An acceptor in a spherical valence band without spin–orbit coupling under uniaxial strain

The Luttinger parameters are γ₁ = 1 and γ₂ = γ₃ = −0.2. With spin-1 matrices J, in effective atomic units, H = 0.1p² + 0.6(p·J)² − 0.25J_z² − 1/r. Enclose E, the lowest level with F_z = L_z + J_z = 1 and even parity, in the 3D continuum.

Bounds are rounded outwards (lower ones down, upper ones up). Gaps and percentages come from the printed numbers.

The bands' inverse masses are 1.4 and 0.2. At p = 0 the states J_z = 1, 0, −1 have energies −0.25, 0 and −0.25, so the lowest edge is E₀ = −0.25. The kinetic energy is ½p·Gp for a 9×9 matrix G, whose symmetric choice has eigenvalues −1, 0.8 (×5) and 2 (×3). The momenta commute, so 0.6iε_abc J_c can be added to G_ab for free, which makes them 0.2 (×6) and 2.6 (×3).

The kinetic energy is at least 0.1p², and the sector's lowest Coulomb level has n = 1, so E ≥ −1/(2·0.2·1²) − 0.25 ≥ −2.7500. From above, the trial function e^(−λr) with nℓ, m, spin = 1s, 0, 1 has ⟨H⟩ = 0.5λ² − λ − 0.25, and λ = 1 gives E ≤ −0.75.

To prove E ≥ ε, show that H − ε has no negative eigenvalue. For a share t of the kinetic energy, write H − ε = [t(p² + λ²)/2 − 1/r] + W. The bracket is diagonal in the Sturmians, which are Coulomb functions with the common exponent λ and ⟨1/r⟩ = 1. Its entries are tλn − 1, with n = radial nodes + ℓ + 1, so only the first few are negative. W is a sum of squares ‖Xψ‖². Projecting each Xψ on a few Sturmians can only lower it, and leaves a finite matrix (Bazley–Fox).

Take t = 0.19, λ = 3.5 and ε = −1.4138, so that W = ½p·(G − 0.19)p + diag(0.00005, 0.25005, 0.00005). Drop the last term, which is positive. Let c₁ to c₁₀ be ψ's coefficients on (nℓ, m, spin) = (1s, 0, 1), (2s, 0, 1), (3s, 0, 1), (3d, 2, −1), (3d, 1, 0), (3d, 0, 1), (4s, 0, 1), (4d, 2, −1), (4d, 1, 0), (4d, 0, 1). The bracket is nonnegative on all others, and on these it gives
  −0.335c₁² + 0.33c₂² + 0.995c₃² + 0.995c₄² + 0.995c₅² + 0.995c₆² + 1.66c₇² + 1.66c₈² + 1.66c₉² + 1.66c₁₀².
Projected on n ≤ 3, the term in p·(G − t)p adds
  1.276(c₁ + (√2/3)c₂ − (√3/3)c₃ − (80/81)c₄ + (40√2/81)c₅ − (40√6/243)c₆ − (1/3)c₇ − (40√6/243)c₈ + (40√3/243)c₉ − 0.1646c₁₀)²
  + 1.418(c₂ − (√2/2)c₇ − (40√3/81)c₈ + (20√6/81)c₉ − (20√2/81)c₁₀)²
  + 1.297(c₄ + 0.6787c₅ − 1.185c₆ + (√6/6)c₈ + 0.2771c₉ − 0.4839c₁₀)²
  + 0.06156(c₅ − (40√3/81)c₆ + (√6/6)c₉ − (20√2/81)c₁₀)²
  + 0.04693(c₆ + (√6/6)c₁₀)²
  + 1.080(c₈ + 0.6787c₉ − 1.185c₁₀)²
  + 0.05130(c₉ − (40√3/81)c₁₀)²
  + 0.03910(c₁₀)².
The sum has the diagonal 0.941, 2.03, 1.42, 3.54, 2.28, 3.12, 2.51, 4.20, 2.94, 3.78. Eliminating c₁₀ down to c₁ gives the pivots 3.78, 2.38, 3.86, 2.04, 2.87, 1.56, 2.86, 1.13, 0.926, 0.021. With no negative pivots, E ≥ −1.4138.

Now every square is projected on n ≤ N + 1 and ℓ ≤ max ℓ + 1. The upper bound is Rayleigh–Ritz's on n ≤ N, with its own λ, and both are checked in interval arithmetic.
N | max ℓ | functions | λ | t | lower | upper | gap/binding | seconds, given λ
1 | 0 | 1 | 3.5 | 0.186 | −1.40 | −0.75 | 0.66 | 0.1
2 | 1 | 2 | 3 | 0.198 | −1.36 | −0.75 | 0.62 | 0.1
3 | 2 | 6 | 3 | 0.198 | −1.270 | −1.200 | 0.071 | 0.1
5 | 4 | 17 | 3 | 0.198 | −1.250 | −1.2309 | 0.019 | 0.2
7 | 5 | 31 | 3 | 0.198 | −1.2443 | −1.2375 | 0.0069 | 0.2
10 | 6 | 64 | 3 | 0.198 | −1.2415 | −1.23885 | 0.0027 | 0.2
14 | 7 | 104 | 3 | 0.198 | −1.24023 | −1.23928 | 9.6e-4 | 0.3
20 | 8 | 200 | 3 | 0.198 | −1.23972 | −1.239372 | 3.5e-4 | 0.3
28 | 10 | 358 | 3 | 0.198 | −1.23952 | −1.239388 | 1.3e-4 | 0.6
40 | 13 | 634 | 3 | 0.198 | −1.239438 | −1.239391 | 4.8e-5 | 2
The binding energy obeys 0.989391 ≤ E₀ − E ≤ 0.989438, and relative gaps use its lower end. The earlier lower bounds fall short of the best upper one by 153% (heaviest mass) and 18% (the worked projection).

Keeping only the lowest angular momenta, at N = 20 and the same λ, with t searched afresh:
max ℓ | its weight in ψ at N = 40 (uncertified) | lower | upper
0 | 0.6755 | −1.335 | −0.74
2 | 0.3241 | −1.23979 | −1.23878
4 | 3.3e-4 | −1.23972 | −1.239371
6 | 3.2e-7 | −1.23972 | −1.239372

The best Ritz function's moments (uncertified), with the first trial's in brackets, are ⟨1/r⟩ ≈ 2.02 (1.00), ⟨r⟩ ≈ 0.805 (1.50), ⟨p²⟩ ≈ 7.74 (1.00), ⟨J_z⟩ ≈ 0.509 (1.00) and ⟨J_z²⟩ ≈ 0.918 (1.00).

Other levels, bounded the same way:
sector | level | lower | upper | level − E ≥ | ≤
F_z = 0, even | 1 | −1.06911 | −1.06894 | 0.17028 | 0.17050
F_z = 1, odd | 1 | −0.49794 | −0.49792 | 0.74145 | 0.74152
F_z = 0, odd | 1 | −0.81303 | −0.81300 | 0.42636 | 0.42644

The sector's lowest level of H + gJ_z² is concave in g, and its slope is the mean ⟨J_z²⟩. So the chords between lower bounds at ±g and E ≤ −1.239391 enclose that mean.
g | lower at g | lower at −g | mean ≥ | ≤
0.07 | −1.175373 | −1.303824 | 0.9145 | 0.9205
0.007 | −1.233017 | −1.245868 | 0.910 | 0.926
0.0008 | −1.238704 | −1.240172 | 0.85 | 0.98